The 1sσ level of FN¹⁵⁺ at R = 0.1 bohr

An electron in ℝ³ has H = −½Δ − 9/r_A − 7/r_B in atomic units, with A and B fixed 0.1 apart. In ξ = (r_A+r_B)/0.1 and η = (r_B−r_A)/0.1, 1sσ has axial angular momentum m = 0, no node in ξ and no node in η. We enclose the 1sσ eigenvalue E.

Bounds are rounded outwards (lower ones down, upper ones up). Gaps and percentages come from the printed numbers, unless stated otherwise.

At R = 0 the level is the 1s state of charge 16, at −128. At large R, 1sσ becomes A's n = 1 parabolic state with n₁ = 0, n₂ = 0, at −81/2.

With E = −200p², 2r_Ar_B(H−E) splits into
X = −∂(ξ²−1)∂ + p²(ξ²−1) − 1.6ξ on ξ > 1 and Y = −∂(1−η²)∂ + p²(1−η²) − 0.2η on |η| < 1.
Let α be X's lowest eigenvalue, and β Y's lowest. Both grow with p, and they cancel at the p of 1sσ. So any p and λ with α ≥ λ ≥ −β prove E ≥ −200p², and the reverse inequalities prove the reverse.

For a lower bound take p = 0.71 and λ = −0.32, and put ν = 1.6/2p = 80/71 and x = 1.42(ξ−1). Expand in Laguerre functions, f = e^(−x/2) Σ cₖLₖ(x). X is the diagonal 2.84(k+1/2) − ν(ν−1) − 1.6, plus D†D with D = x d/dx + x/2 − 9/71. D†D is a sum of squares that link neighbouring k. Dropping the squares that reach k ≥ 2 can only lower X + 0.32. It leaves a diagonal tail ≥ 5.67 and this form, exact in the proof and rounded here:
−0.002829c₀² + 2.837c₁² + (0.1268c₀ + c₁)².
Gaussian elimination, here and below on the exact form, gives the pivots 0.0132 (c₀), 2.62 (c₁). Each negative one counts an eigenvalue under λ, and with no negative pivot, α ≥ −0.32.

On series Σ (2l+1)uₗPₗ(η) of Legendre polynomials, Y − 0.32 has the form Σ [(2l+1)(l²+l−0.52)uₗ² + 0.2(l+1)(uₗ−uₗ₊₁)² + 0.5041(l+1)(l+2)(uₗ−uₗ₊₂)²/(2l+3)]. Dropping the squares that reach l ≥ 4 leaves a tail ≥ 19.48 and this symmetric 4×4 band matrix:
l | diagonal | to l+1 | to l+2 | pivot
0 | 0.01607 | −0.2 | −0.3361 | 0.0161
1 | 5.645 | −0.4 | −0.6049 | 3.16
2 | 28.74 | −0.6 | – | 15.0
3 | 81.56 | – | – | 81.3
With no negative pivot, β ≥ 0.32 and E ≥ −200(0.71)² ≥ −100.9.

For an upper bound keep every square, but set the coefficients with k ≥ 2 or l ≥ 4 to zero, which can only raise α and β. At p = 0.705, λ = −0.325 and ν = 160/141, X + 0.325 gives
−0.01791c₀² + 2.802c₁² + (0.1348c₀ + c₁)² + (−0.8652c₁)²,
which is about −0.22 at (c₀, c₁) = (18, −1), so α < −0.325. Y − 0.325 gives Σ [(2l+1)(l²+l−0.525)uₗ² + 0.2(l+1)(uₗ−uₗ₊₁)² + 0.497025(l+1)(l+2)(uₗ−uₗ₊₂)²/(2l+3)], which is about −0.11 at (u₀, u₁, u₂, u₃) = (22, 1, 0, 0). So β < 0.325 and E < −99.4.

Keeping N Laguerre and L Legendre terms, and tuning p, gives these bounds on E. The spreads are the distances between the two bounds on α, and on β, at the true p.
N | L | α spread | β spread | lower | upper | gap/(−E) | time
0 | 0 | – | – | −150 | none | – | 4 ms
2 | 2 | 0.0007 | 0.3 | −129 | −99 | 30% | 6 ms
2 | 4 | 0.0007 | 0.0001 | −99.980 | −99.926 | 0.054% | 6 ms
3 | 6 | 8×10⁻⁵ | 5×10⁻⁹ | −99.9436 | −99.9387 | 0.0049% | 6 ms
4 | 6 | 1×10⁻⁵ | 5×10⁻⁹ | −99.94081 | −99.94006 | 0.00075% | 5 ms
5 | 6 | 2×10⁻⁶ | 5×10⁻⁹ | −99.94042 | −99.94027 | 0.00015% | 6 ms
6 | 6 | 5×10⁻⁷ | 5×10⁻⁹ | −99.940348 | −99.940314 | 3.4×10⁻⁵% | 6 ms
8 | 6 | 4×10⁻⁸ | 5×10⁻⁹ | −99.9403289 | −99.9403260 | 2.9×10⁻⁶% | 5 ms
The first row, with no squares, solves 2p + 0.8/p − 0.64/p² = 1.8. With long cuts but one whole group of squares omitted, the bound is −129 without p²(1−η²) (29% too low), −113 without 0.2(1−η) (13% too low) and −100.71 without D†D (0.77% too low).

Uncertified, the eigenfunctions of X and Y for 1sσ have ⟨ξ⟩ = 1.751, ⟨ξ²⟩ = 3.620, ⟨η⟩ = 0.074 and ⟨η²⟩ = 0.350. So ⟨1/r_A⟩ = 20(1.751 + 0.074)/(3.620 − 0.350) = 11.2, ⟨1/r_B⟩ = 20(1.751 − 0.074)/(3.620 − 0.350) = 10.3. Their unrounded values give ⟨−½Δ⟩ = 72.3 and, by the virial theorem, dE/dR = 276.

Stretching FN¹⁵⁺ in 1sσ, cuts that reach a gap of 0.01% before rounding give:
R | p | N | L | E
0.05 | 0.38 | 3 | 4 | [−115.45, −115.44]
0.1 | 0.71 | 3 | 5 | [−99.944, −99.938]
0.15 | 0.99 | 3 | 5 | [−87.906, −87.903]
0.25 | 1.5 | 3 | 5 | [−71.922, −71.917]
0.4 | 2.2 | 3 | 6 | [−59.368, −59.362]
0.8 | 4.0 | 2 | 8 | [−49.304, −49.300]